Casimir bounds for Mn₅Fe₅ as a 10-site fragment of the triangular lattice

Sites 1, 3, 6, 7, 10 are Mn²⁺ (s = 5/2); sites 2, 4, 5, 8, 9 are Fe³⁺ (s = 5/2). H = Σ J Sᵢ·Sⱼ over 15 bonds (model values, cm⁻¹):
J = 20 on 1–2, 2–4, 3–5, 4–6, 5–7, 6–8, 8–9, 9–10
J = 10 on 2–3, 3–4, 4–5, 5–6, 5–8, 7–8, 7–9
Bound E₀, the lowest of its 6.0×10⁷ energies, by splitting H into solvable pieces.

Bounds are rounded outwards (lower ones down, upper ones up). Gaps, the slack and its shares come from the printed numbers.

If H is a sum of pieces, E₀ is at least the sum of their lowest eigenvalues. S(A) sums the spins on the sites A, so S(A)² = Σ s(s+1) + 2Σ Sᵢ·Sⱼ. Two such spins of sizes a and b, coupled to c (written a ⊗ b → c), have S(A)·S(B) = [c(c+1) − a(a+1) − b(b+1)]/2. Images are under (1 10)(2 9)(3 7)(4 8).

Minimizing each bond, E₀ ≥ −8×20×(5/2)×(5/2 + 1) − 7×10×(5/2)×(5/2 + 1) = −2012.5. That would need S₅·S(3,4,6,7,8) = −5×8.75 = −43.75, below its minimum −33.75.

A star is a site with some of its neighbours. A linear program shares the couplings among stars:
  10 S₅·S(3,4,6,7,8) ≥ −10×(5/2)×(25/2 + 1) = −337.5
  10 S₃·S(2,4,5) ≥ −10×(5/2)×(15/2 + 1) = −212.5; likewise S₇·S(5,8,9)
  20 S₂·S(1,4) ≥ −20×(5/2)×(5 + 1) = −300; likewise S₉·S(8,10)
  20 S₆·S(4,8) ≥ −20×(5/2)×(5 + 1) = −300
Pairs in several pieces get their full J: 2×10 = 20 on 3–5 (and pairs equivalent by symmetry). So E₀ ≥ −337.5 − 2×212.5 − 2×300 − 300 = −1662.5. No weights do better: ⟨Sᵢ·Sⱼ⟩ = −8.75 on 1–2, 9–10; −6.25 on 2–3, 2–4, 4–5, 5–6, 5–8, 7–9, 8–9; −7.5 on 3–4, 3–5, 4–6, 5–7, 6–8, 7–8 obeys all such inequalities at this energy. But it makes S(3,4,5)² = 26.25 + 2×(−2×7.5 − 6.25) = −16.25, below its minimum 0.75.

Adding triangles:
  5 S₂·S(1,3) ≥ −5×(5/2)×(5 + 1) = −75; likewise S₉·S(7,10)
  15 S₂·S(1,4) ≥ −15×(5/2)×(5 + 1) = −225; likewise S₉·S(8,10)
  2.5 S(2,3,4)² ≥ 2.5×(1/2)×(3/2) = 1.875; likewise S(7,8,9)²
  2.5 S(3,4,5)² ≥ 2.5×(1/2)×(3/2) = 1.875; likewise S(5,7,8)²
  2.5 S(4,5,6)² ≥ 2.5×(1/2)×(3/2) = 1.875; likewise S(5,6,8)²
  15 S₅·S(3,7) ≥ −15×(5/2)×(5 + 1) = −225
  15 S₆·S(4,8) ≥ −15×(5/2)×(5 + 1) = −225
Pairs in several pieces get their full J: 15 + 5 = 20 on 1–2, 2–4, 3–5, 4–6; 2×5 = 10 on 2–3, 3–4, 4–5, 5–6 (and pairs equivalent by symmetry). Subtract the squares' s(s+1) terms, 45×8.75 = 393.75. So E₀ ≥ −2×75 − 2×225 + 2×1.875 + 2×1.875 + 2×1.875 − 225 − 225 − 393.75 = −1432.5. Bicliques such as S(2,5)·S(3,4) gain nothing.

S(A)², S(B)² and S(A)·S(B) commute, so mixed pieces are solvable too, bonded or not:
  10 S₂·S(1,3,4) + (19/10) S(1,3,4)² is least at 5/2 ⊗ 13/2 → 4: 10×(−75/4) + (19/10)×(195/4) = −759/8 [2 images]
  −(21/10) S(3,4)·S(7,8) + (7/8) S(3,4)² + (7/8) S(7,8)² is least at 5 ⊗ 5 → 10: −(21/10)×25 + (7/8)×30 + (7/8)×30 = 0
  (109/20) S₅·S(3,4,7) + (21/20) S(3,4,7)² is least at 5/2 ⊗ 11/2 → 3: (109/20)×(−65/4) + (21/20)×(143/4) = −2041/40 [2 images]
  10 S₆·S(4,5,8) + (91/40) S(4,5,8)² is least at 5/2 ⊗ 9/2 → 2: 10×(−55/4) + (91/40)×(99/4) = −12991/160
  −(19/5) S₁·S(3,4) + (47/40) S(3,4)² is least at 5/2 ⊗ 4 → 13/2: −(19/5)×10 + (47/40)×20 = −29/2 [2 images]
  10 S₂·S(1,4) ≥ −10×(5/2)×(5 + 1) = −150; likewise S₉·S(8,10)
  (91/10) S₅·S(3,7) − (21/20) S(3,7)² is least at 5/2 ⊗ 5 → 5/2: (91/10)×(−15) − (21/20)×30 = −168
  10 S₆·S(4,8) − (49/40) S(4,8)² is least at 5/2 ⊗ 5 → 5/2: 10×(−15) − (49/40)×30 = −747/4
Pairs in several pieces get their full J: 2×10 = 20 on 1–2, 2–4, 4–6; 19/5 − 19/5 = 0 on 1–3, 1–4; 19/5 + 47/20 + 21/10 + 7/4 = 10 on 3–4; 91/10 + 2×109/20 = 20 on 3–5; 2×21/10 − 2×21/10 = 0 on 3–7; 21/10 − 21/10 = 0 on 3–8; 109/20 + 91/20 = 10 on 4–5; 91/20 − 21/10 − 49/20 = 0 on 4–8 (and pairs equivalent by symmetry). Subtract the squares' s(s+1) terms, (1127/40)×(35/4) = 7889/32. So E₀ ≥ −2×759/8 − 2×2041/40 − 12991/160 − 2×29/2 − 2×150 − 168 − 747/4 − 7889/32 = −52131/40.

Any state's mean energy bounds E₀ from above. A collinear state with 2, 5, 6, 9 down frustrates 3–4, 5–6, 7–8 and gives −8×125 − 4×62.5 + 3×62.5 = −1062.5. In a coupled state Sᵢ acts as gᵢS(A) (projection theorem), with g = 1 at first. Joining A to B adds the energy K times the product S(A)·S(B), where K = Σ J gᵢgⱼ over the bonds between them:
  Align S(3,7) to 5: g = 1/2.
  Align S(4,8) to 5: g = 1/2.
  S(3,7) with S₅, 5 ⊗ 5/2 → 5/2: product (8.75 − 30 − 8.75)/2 = −15, K = 2×20×(1/2) = 20, energy −300; g scales by (30 − 15)/8.75 = 12/7 and −5/7.
  S(4,8) with S₆, 5 ⊗ 5/2 → 5/2: product (8.75 − 30 − 8.75)/2 = −15, K = 2×20×(1/2) = 20, energy −300; g scales by (30 − 15)/8.75 = 12/7 and −5/7.
  S₁ with S(4,6,8), 5/2 ⊗ 5/2 → 5: product (30 − 8.75 − 8.75)/2 = 6.25, K = 0, energy 0; g scales by 1/2 and 1/2.
  S(1,4,6,8) with S(3,5,7), 5 ⊗ 5/2 → 15/2: product (63.75 − 30 − 8.75)/2 = 12.5, K = 2×10×(3/7)×(6/7) + 2×10×(−5/7)×(3/7) + 10×(−5/7)×(−5/14) = 185/49, energy 4625/98; g scales by (30 + 12.5)/63.75 = 2/3 and 1/3.
  S(1,3…8) with S₂, 15/2 ⊗ 5/2 → 5: product (30 − 63.75 − 8.75)/2 = −21.25, K = 20×(1/3) + 10×(2/7) + 20×(2/7) = 320/21, energy −6800/21; g scales by (63.75 − 21.25)/30 = 17/12 and −5/12.
  S(1…8) with S₁₀, 5 ⊗ 5/2 → 15/2: product (63.75 − 30 − 8.75)/2 = 12.5, K = 0, energy 0; g scales by (30 + 12.5)/63.75 = 2/3 and 1/3.
  S(1…8,10) with S₉, 15/2 ⊗ 5/2 → 5: product (30 − 63.75 − 8.75)/2 = −21.25, K = 10×(17/63) + 20×(17/63) + 20×(1/3) = 310/21, energy −13175/42.
So E₀ ≤ −2×300 + 4625/98 − 6800/21 − 13175/42 = −58325/49, with S = 5.

method | certified E₀ | relative gap to −1234.4
15 bonds | ≥ −2012.5 | 63%
+ 68 stars | ≥ −1662.5 | 35%
+ 6 triangles | ≥ −1432.5 | 16%
+ 5 bicliques | ≥ −1432.5 | 16%
12 pieces as above | ≥ −1303.3 | 5.6%
best mixed pieces found (1 s) | ≥ −1286.8 | 4.2%
SDP, ⟨O†O⟩ ≥ 0 for O linear in the spins (25 moments, <0.1 s) | ≥ −1488.1 | 21%
SDP, O quadratic (560 moments, 0.5 s) | ≥ −1238.9 | 0.36%
collinear | ≤ −1062.5 | 14%
coupled | ≤ −1190.3 | 3.6%
matrix-product state (80 multiplets kept, S = 5, 3 s) | ≤ −1234.4 | 0

Uncertified ⟨Sᵢ·Sⱼ⟩, averaged over images, in the matrix-product state (coupled state in brackets): −7.52 (−7.08) on 1–2, −5.60 (−5.90) on 2–3, −6.74 (−5.90) on 2–4, 4.46 (4.59) on 3–4, −7.34 (−7.50) on 3–5, −4.60 (−3.83) on 4–5, −7.26 (−7.50) on 4–6, 3.46 (3.19) on 5–6. The last split's slack, −1234.4 + 1303.275 = 68.875, divides among its pieces by how far their means in that state (from unrounded correlations) exceed their minima:
piece | mean | minimum | share with images
10 S₆·S(4,5,8) + 2.275 S(4,5,8)² | −66 | −12991/160 | 22%
10 S₂·S(1,4) | −142.5 | −150 | 22%
10 S₂·S(1,3,4) + 1.9 S(1,3,4)² | −89.3 | −94.875 | 16%
5.45 S₅·S(3,4,7) + 1.05 S(3,4,7)² | −46.2 | −51.025 | 14%
−3.8 S₁·S(3,4) + 1.175 S(3,4)² | −11.4 | −14.5 | 9%
10 S₆·S(4,8) − 1.225 S(4,8)² | −181.0 | −186.75 | 8%
9.1 S₅·S(3,7) − 1.05 S(3,7)² | −164.9 | −168 | 5%
−2.1 S(3,4)·S(7,8) + 0.875 S(3,4)² + 0.875 S(7,8)² | 2.8 | 0 | 4%